Sums of squares for the gap of a 6-state chain with a matrix-product ground state

On an infinite chain with the states |0⟩, |1⟩, |2⟩, |3⟩, |4⟩, |5⟩, Ω has amplitudes ⋯A(s₁)A(s₂)⋯, where
A(0) = [[2,0,0], [0,2,0], [0,0,0]]
A(1) = [[0,0,0], [0,0,0], [0,1,0]]
A(2) = [[0,0,0], [0,0,3], [0,0,0]]
A(3) = [[0,2,0], [0,0,0], [0,0,0]]
A(4) = [[0,0,0], [1,0,0], [0,0,0]]
A(5) = [[0,0,0], [0,0,0], [2,0,0]]
In H = Σhᵢ, each h = P₁ + P₂ + P₃ + 3P₄ + P₅ + 2P₆ acts on 2 adjacent sites. The P's project on the spans of these orthogonal vectors (squared norms in brackets):
P₁: φ₁ = |01⟩ (1); φ₂ = |05⟩ (1); φ₃ = |11⟩ (1); φ₄ = |13⟩ (1); φ₅ = |15⟩ (1); φ₆ = |20⟩ (1); φ₇ = |22⟩ (1); φ₈ = |23⟩ (1); φ₉ = |24⟩ (1); φ₁₀ = |31⟩ (1); φ₁₁ = |33⟩ (1); φ₁₂ = |35⟩ (1); φ₁₃ = |41⟩ (1); φ₁₄ = |42⟩ (1); φ₁₅ = |44⟩ (1); φ₁₆ = |45⟩ (1); φ₁₇ = |51⟩ (1); φ₁₈ = |52⟩ (1); φ₁₉ = |54⟩ (1); φ₂₀ = |55⟩ (1)
P₂: φ₂₁ = |00⟩ − 2|34⟩ − 2|43⟩ (9); φ₂₂ = 2|00⟩ − 6|21⟩ − 4|34⟩ + 5|43⟩ (81)
P₃: φ₂₃ = |03⟩ − |30⟩ (2)
P₄: φ₂₄ = |04⟩ − |40⟩ (2); φ₂₅ = 3|04⟩ − 2|25⟩ + 3|40⟩ (22)
P₅: φ₂₆ = 2|10⟩ − |53⟩ (5)
P₆: φ₂₇ = 4|14⟩ − |50⟩ (17)
Bound the bulk gap Δ.

All bounds are rounded outwards (lower ones down, upper ones up). The percentage width comes from the printed bounds.

The entries of A(s₁)A(s₂) give the 2-site states that occur in Ω:
(1,1): 4|00⟩ + 2|34⟩
(1,2): 4|03⟩ + 4|30⟩
(1,3): 6|32⟩
(2,1): 2|04⟩ + 6|25⟩ + 2|40⟩
(2,2): 4|00⟩ + 3|21⟩ + 2|43⟩
(2,3): 6|02⟩
(3,1): |14⟩ + 4|50⟩
(3,2): 2|10⟩ + 4|53⟩
(3,3): 3|12⟩
They span 9 of 36 dimensions. Products of length 2 span all 3×3 matrices and 3 sites have exactly 9 zero-energy states. So on any longer stretch those differ only by their end indices, and Ω is the infinite chain's only one.

The transfer map E(X) = ΣA(s)XA(s)ᵀ is [[4,4,0], [1,4,9], [4,1,0]] on X₁₁,X₂₂,X₃₃, 4 on X₁₂ (likewise transposed), 0 on X₁₃ (likewise transposed) and 0 on X₂₃ (likewise transposed). From x⁴(x − 4)²(x − 9)(x² + x + 12) = 0 its top eigenvalue is λ = 9, with left eigenvector L = diag(1, 1, 1) and right R = diag(12, 15, 7). The next in modulus is 4, so the correlation length is 1.23.

Upper bound. Superpose, with phases zˣ = e^(ikx), the states in which site x has B in place of A, where B(0) = 3e₁₂, B(1) = 0, B(2) = 2e₁₃, B(3) = 0, B(4) = 0, B(5) = e₃₂ in matrix units eᵢⱼ. A term of H feels only the copies with B under it, and each φ with N ≠ 0 contributes:
φ | N = ⟨φ|BA + zAB⟩ | weight × tr(N†LNR)/‖φ‖²
φ₁₄ | 2ze₂₃ | 28
φ₁₈ | (3+4z)e₃₃ | 175 + 168 cos k
φ₁₉ | e₃₁ | 12
φ₂₁ | (6+6z)e₁₂ | 120 + 120 cos k
φ₂₂ | 12ze₁₂ | 80/3
φ₂₄ | 3e₁₁ − 3ze₂₂ | 729/2
φ₂₅ | e₁₁ + 3ze₂₂ | 441/22
φ₂₇ | (−2−6z)e₃₂ | 1200/17 + (720/17) cos k
The sum 816.8 + (5616/17) cos k, over λ²tr(LR) = 2754, is the energy per site: 0.4165 at k = 0. Copies 0,1,2,3 sites apart overlap by 89/153, 176/459, 704/4131, 0.0757, and the Fourier sum of all overlaps is the squared norm per site, 1501/765. So Δ ≤ 0.213. The single mode Σₓe^(ikx)(Oₓ − ⟨O⟩)Ω with O = |0⟩⟨4| and k = 0 gives 0.337. Optimizing B on 1, 2 sites (45, 270 parameters, 0.2 s) gives Δ ≤ 0.208, 0.175 at k = 0.

Lower bounds. Let εₘ be the least nonzero level of m consecutive terms with open ends. Terms more than 1 apart commute, so their products are ≥ 0, and ‖h‖ ≤ 3. Squaring the block and adding its translates, as Knabe did, then gives Δ ≥ (mεₘ − 3)/(m − 1), which no length below makes positive. More flexibly, a semidefinite program makes Σᵢⱼhᵢhⱼ/(m − |i − j|) − γΣhᵢ/m + Y⊗1 − 1⊗Y ≥ 0 on the block, where Y acts on the excited states of m − 1 terms, within each class of strings that they connect. Over all translates Y cancels and only distant products are missing, so H² ≥ γH and Δ ≥ γ.
m | largest matrix | εₘ ≥ | unknowns in Y | γ | seconds
2 | 11 | 0.0397 | 29 | fails (≈ −0.44) | 0.1
3 | 35 | 0.1429 | 398 | 0.0645 | 2

What mattered at m = 3. Each version of that inequality is limited by a worst block state (uncertified), whose products at distance 0, 1, … add up to about the best γ, in units of its energy. With Y = 0 it has 33, 47, 20% of its energy on successive terms, whereas Y forces equal shares.
version | % of its energy in the leading parts of h | products by distance | γ
Y = 0 | P₄: 66, P₁: 21, P₆: 10, P₂: 3 | 2.415, −3.380, 0.064 | none
no products beyond distance 1 | P₄: 45, P₂: 25, P₃: 11, P₁: 9, the rest: 10 | 1.938, −2.150 | none
full | P₄: 39, P₁: 34, P₂: 18, P₆: 7, the rest: 2 | 1.8556, −1.8628, 0.0717 | 0.0645
The best trial state puts 33, 23, <1, 38, <1, 6% of its energy in P₁, P₂, P₃, P₄, P₅, P₆.

So 0.0645 ≤ Δ ≤ 0.175, a width of 63% of the upper bound. A ring of 5 sites has gap 0.167 (uncertified).